Exactly solvable pieces for the SU(3) Heisenberg model on the square-hexagon-dodecagon lattice with the short diagonals of its hexagons, J = (1, 1, 1/3, 1/2)

SU(3) spins, each with three colours, sit on the infinite square-hexagon-dodecagon lattice with the short diagonals of its hexagons. Its 2D cell has twelve sites (A1 to A12), and A12(0,1) is A12 shifted by (0,1) cells. Each cell's 30 bonds form four symmetry classes:
class 1, J₁ = 1: A1–A7, A2–A5, A3–A4, A6–A11, A8–A12, A9–A10 (making dimers)
class 2, J₂ = 1: A1–A12(0,1), A2–A6, A3–A9(1,0), A4–A10(1,0), A5–A11, A7–A8(0,1) (making dimers)
class 3, J₃ = 1/3: A1–A2, A3–A7, A4–A5, A6–A9, A8–A11, A10–A12 (making dimers)
class 4, J₄ = 1/2: A1–A3, A1–A5, A2–A4, A2–A7, A3–A5, A4–A7, A6–A8, A6–A10, A8–A10, A9–A11, A9–A12, A11–A12 (short diagonals, making triangles)
H = Σ J Pᵢⱼ counts each bond once, and Pᵢⱼ swaps two sites' colours. Bound the ground-state energy per site, e.

Decimal bounds are rounded outwards (lower ones down, upper ones up). Gaps and percentages come from the printed numbers.

Let pₖ be the mean of ⟨P⟩ over class k. The classes have 1/2, 1/2, 1/2 and 1 bonds per site, so e = (1/2)p₁ + (1/2)p₂ + (1/6)p₃ + (1/2)p₄. An operator inequality on a small piece, averaged over its symmetry copies, constrains p₁, p₂, p₃ and p₄ in any state. Minimizing e under such constraints gives a lower bound. A piece's sites are numbered as listed. The sum C of all swaps within a set equals Σ (column − row) over the boxes of its Young diagram, which has at most three rows, and subsets' diagrams combine by the Littlewood–Richardson rule. Diagrams are given by row lengths, in the order of the C terms.

Single bonds allow −1 ≤ p₁, p₂, p₃, p₄ ≤ 1, so e ≥ −5/3, with the optimum p = (−1, −1, −1, −1).

Stars.
(a) On the three-arm star {A1, A2, A7, A12(0,1)}, P₁₂+P₁₃+P₁₄ = C(1…4) − C(2…4) has minimum −2, at [2,1,1] [2,1] (C = −2, 0), and next −1, at [3,1] [3] (C = 2, 3). Its bonds 1–3 (class 1), 1–4 (class 2) and 1–2 (class 3) give p₁ + p₂ + p₃ ≥ −2, which the last optimum's −3 violates.
(b) The three-arm star {A1, A3, A7, A12(0,1)} has the levels of (a). Its bonds 1–3 (class 1), 1–4 (class 2) and 1–2 (class 4) give p₁ + p₂ + p₄ ≥ −2, which the last optimum's −3 violates.
(c) On the four-arm star {A1, A3, A5, A7, A12(0,1)}, P₁₂+P₁₃+P₁₄+P₁₅ = C(1…5) − C(2…5) has minimum −2, at [2,2,1] [2,2] (C = −2, 0) and [3,1,1] [3,1] (C = 0, 2), and next −1, at [4,1] [4] (C = 5, 6). Its bonds 1–4 (class 1), 1–5 (class 2) and 1–2, 1–3 (class 4) give p₁ + p₂ + 2p₄ ≥ −2, which the last optimum's −4 violates.
By (a), (b) and (c), e = (1/6)(p₁ + p₂ + p₃) + (1/6)(p₁ + p₂ + p₄) + (1/6)(p₁ + p₂ + 2p₄) ≥ −1/3 − 1/3 − 1/3 = −1, now at p = (−1, −1, 0, 0).

Simplices gain nothing, as p = (−1, −1, 0, 0) still satisfies both inequalities kept for these pieces: p₁ + p₃ + p₄ ≥ −3, from equal weights on the triangle {A1, A3, A7}; and 3p₄ ≥ −3, from equal weights on the triangle {A1, A3, A5}.

Complete multipartite pieces.
(d) On the square {A1, A8(0,1), A7, A12(0,1)} (opposite corners first), P₁₃+P₁₄+P₂₃+P₂₄ = C(1…4) − C(3,4) − C(1,2) has minimum −2, at [2,1,1] [2] [1,1] (C = −2, 1, −1) and [2,2] [2] [2] (C = 0, 1, 1), up to swapping like groups of sites, and next 0, for example at [2,1,1] [1,1] [1,1] (C = −2, −1, −1). Its bonds 1–3, 2–4 (class 1) and 1–4, 2–3 (class 2) give 2p₁ + 2p₂ ≥ −2, which the last optimum's −4 violates.
The new optimum also rests on a piece of an earlier kind.
(e) On the five-arm star {A1, A2, A3, A5, A7, A12(0,1)}, P₁₂+P₁₃+P₁₄+P₁₅+P₁₆ = C(1…6) − C(2…6) has minimum −2, at [3,2,1] [3,2] (C = 0, 2) and [4,1,1] [4,1] (C = 3, 5), and next −1, for example at [2³] [2,2,1] (C = −3, −2). Its bonds 1–5 (class 1), 1–6 (class 2), 1–2 (class 3) and 1–3, 1–4 (class 4) give p₁ + p₂ + p₃ + 2p₄ ≥ −2, which the last optimum's −2 just meets.
By (c), (e) and (d), e = (1/12)(p₁ + p₂ + 2p₄) + (1/6)(p₁ + p₂ + p₃ + 2p₄) + (1/8)(2p₁ + 2p₂) ≥ −1/6 − 1/3 − 1/4 = −3/4, now at p = (0, −1, 0, −1/2).

Pieces with weighted inner bonds gain nothing, as p = (0, −1, 0, −1/2) still satisfies all 72 inequalities kept for these pieces, which aren't listed here.

Trial states give upper bounds.
A group of n sites, antisymmetrized in n colours, has P = −1 inside. Between groups of n and m sites with s colours in common, ⟨P⟩ = s/(nm).
Colour {A1, A7} with 1,2, {A2, A5} with 2,3, {A3, A4} with 1,3, {A6, A11} with 1,3, {A8, A12} with 2,3 and {A9, A10} with 1,2, and repeat in every cell. Then p₁ = −1, p₂ = 1/4, p₃ = 1/4 and p₄ = 1/4, so e ≤ −5/24 < −0.2083.
Colour {A1, A8(0,1), A12(0,1)} with 1,2,3, {A2, A5} with 1,2, {A3, A4, A7} with 1,2,3, {A6, A11} with 1,3 and {A9, A10} with 1,2, and repeat in every cell. Then p₁ = (5 × (−1) + 1/3)/6 = −7/9, p₂ = (−1 + 2 × 1/4 + 3 × 1/3)/6 = 1/12, p₃ = (−1 + 1/4 + 4 × 1/3)/6 = 7/72 and p₄ = (−1 + 2 × 1/4 + 9 × 1/3)/12 = 5/24, so e ≤ −49/216 < −0.2268.
Random colours have e = 5/9, and the second state gains 169/216 on that.

Each row keeps the pieces above it, except in the last column. Gaps run from the exact fractions above to the −49/216 of the second state, relative to that gain.
pieces added | inequalities kept for these pieces (the strongest for each left side) | e ≥ | gap | e ≥ from these and single bonds
single bonds | 8 | −1.6667 | 184% | −1.6667
stars | 19 | −1.0000 | 99% | −1.0000
simplices | 2 | −1.0000 | 99% | −1.6667
complete multipartite pieces | 6 | −0.7500 | 67% | −1.0000
pieces with weighted inner bonds | 72 | −0.7500 | 67% | −1.0000
The last column also rests on:
  p₁ + p₃ + 2p₄ ≥ −2, from equal weights on the square {A1, A3, A5, A7} (opposite corners first)
  3p₁ + p₂ + p₃ + 3p₄ ≥ −4, from weights 2 (3–4, 3–5) and 1 (1–2, 1–3, 1–4, 1–5) on the 5-site piece {A1, A12(0,1), A2, A5, A7}
  for complete multipartite pieces, e = (1/6)p₂ + (1/6)p₄ + (1/6)(p₁ + p₃ + 2p₄) + (1/6)(2p₁ + 2p₂) ≥ −1/6 − 1/6 − 1/3 − 1/3 = −1
  for pieces with weighted inner bonds, e = (1/3)p₂ + (1/6)(3p₁ + p₂ + p₃ + 3p₄) ≥ −1/3 − 2/3 = −1
Of the inequalities kept in all rows together, 90 aren't printed above, as no bound in the table needs them.

So −0.7500 ≤ e ≤ −0.2268. The second state leaves slack 31/18 in (c), 131/72 in (e) and 11/18 in (d). Multiplied by 1/12, 1/6 and 1/8, that is 27%, 58% and 15% of the gap of 113/216. With e ≤ −49/216, single bonds and the lettered inequalities force p₄ ≤ 0.880.

Varying J₄ alone needs no new inequality. The bound is then a broken line:
J₄ | optimal p | e ≥
0 to 1/3 | (0, −1, −1, 0) | −2/3
1/3 to 1 | (0, −1, 0, −1/2) | −1/2 − (1/2)J₄
1 to 2 | (0, 0, 0, −1) | −J₄